Three spin-½ fermions on a ring with a lattice of four wells

Three spin-½ fermions (ħ = m = 1) move in the continuum on a ring of circumference 10, with −5 ≤ x ≤ 5, in the potential v(x) = −0.5 cos(πx/1.25). They have the Rydberg-dressed repulsion w(r) = 2/[1 + (r/2)⁶] along the chord r = (10/π)|sin(πΔx/10)|. E is the lowest doublet without flux. What does a flux Φ of half a quantum do?

Bounds, including those on w and one-particle levels, are rounded outwards (lower ones down, upper ones up). Gaps come from the printed numbers.

The lowest one-particle levels are:
Φ | orbital | free wavenumber | energy to first order in v | certified at least
0 | 1 | 0 | 0 + 0 | −0.040
0 | 2, 3 | ±(1/5)π | 0.197 + 0 ± 0 | 0.145, 0.145
0 | 4, 5 | ±(2/5)π | 0.790 + 0 ± 0.250 | 0.530, 1.029
0 | 6, 7 | ±(3/5)π | 1.777 + 0 ± 0 | 1.806, 1.806
½ | 1, 2 | ±(1/10)π | 0.049 + 0 ± 0 | 0.007, 0.007
½ | 3, 4 | ±(3/10)π | 0.444 + 0 ± 0 | 0.360, 0.360
Dropping w gives E ≥ −2 × 0.040 + 0.145 = 0.065, and w ≥ w(10/π) ≥ 0.115 for each of three pairs raises that to 0.410.

A preliminary trial state gives E ≤ 1.79. Bazley's inequality w ≥ P[P(w + c)⁻¹P]⁻¹P − c holds for any projection P and shift c > 0. If P keeps the orbital products with energy under the cutoff 1.79 + 3c, all others stay at or above 1.79, and a finite matrix gives the bound. Projected singly, the pairs in the orbitals (1,1,2), even or odd under exchange, would trade means for harmonic means:
pair | number | ⟨w⟩ | 1/⟨1/(w + 0.1)⟩ − 0.1
(1,1) even | 1 | 0.947 | 0.404
(1,2) odd | 1.5 | 0.947 − 0.529 ≈ 0.418 | 0.229
(1,2) even | 0.5 | 0.947 + 0.529 ≈ 1.476 | 0.976
First order is about 0.065 + 0.947 + 1.5 × 0.418 + 0.5 × 1.476 ≈ 2.377. The cutoff 2.09 keeps 47 doublets and gives 1.632.

Rayleigh–Ritz gives upper bounds, and gaps are relative to w's effect, 1.70.
c | cutoff | states | lower | upper | gap | time
0.1 | 2.09 | 47 | 1.63 | 1.84 | 12% | 60 ms
0.7 | 3.89 | 132 | 1.759 | 1.774 | 0.88% | 80 ms
2 | 7.79 | 350 | 1.7674 | 1.7687 | 0.076% | 0.18 s
5 | 16.79 | 1088 | 1.768181 | 1.768202 | 0.0012% | 1.1 s
So 1.768181 ≤ E ≤ 1.768202.

The same method encloses the other states.
state | bound without w | main orbitals and weight | lower | upper | minus E
lowest quartet at Φ = 0 | 0.250 | degenerate | 1.7371485 | 1.7371499 | [−0.0310535, −0.0310311]
lowest doublet at Φ = ½ | 0.021 | degenerate | 1.723017 | 1.723037 | [−0.045185, −0.045144]
lowest quartet at Φ = ½ | 0.374 | degenerate | 1.8706638 | 1.8706651 | [0.1024618, 0.1024841]
The flux lowers the ground state by between 0.0141115 and 0.0141329. The ground state is a quartet at Φ = 0 and a doublet at Φ = ½.

Other repulsions give:
w | ground state at Φ = 0 | at Φ = ½ | shift
0.2/[1 + (r/2)⁶] | doublet [0.28609, 0.28610] | doublet [0.24152, 0.24153] | [−0.04458, −0.04456]
0.5/[1 + (r/2)⁶] | doublet [0.58050, 0.58053] | doublet [0.53593, 0.53596] | [−0.04460, −0.04454]
1/[1 + (r/2)⁶] | doublet [1.01620, 1.01631] | doublet [0.97153, 0.97164] | [−0.04478, −0.04456]
3/[1 + (r/2)⁶] | quartet [2.38394, 2.38400] | doublet [2.38716, 2.38761] | [0.00316, 0.00367]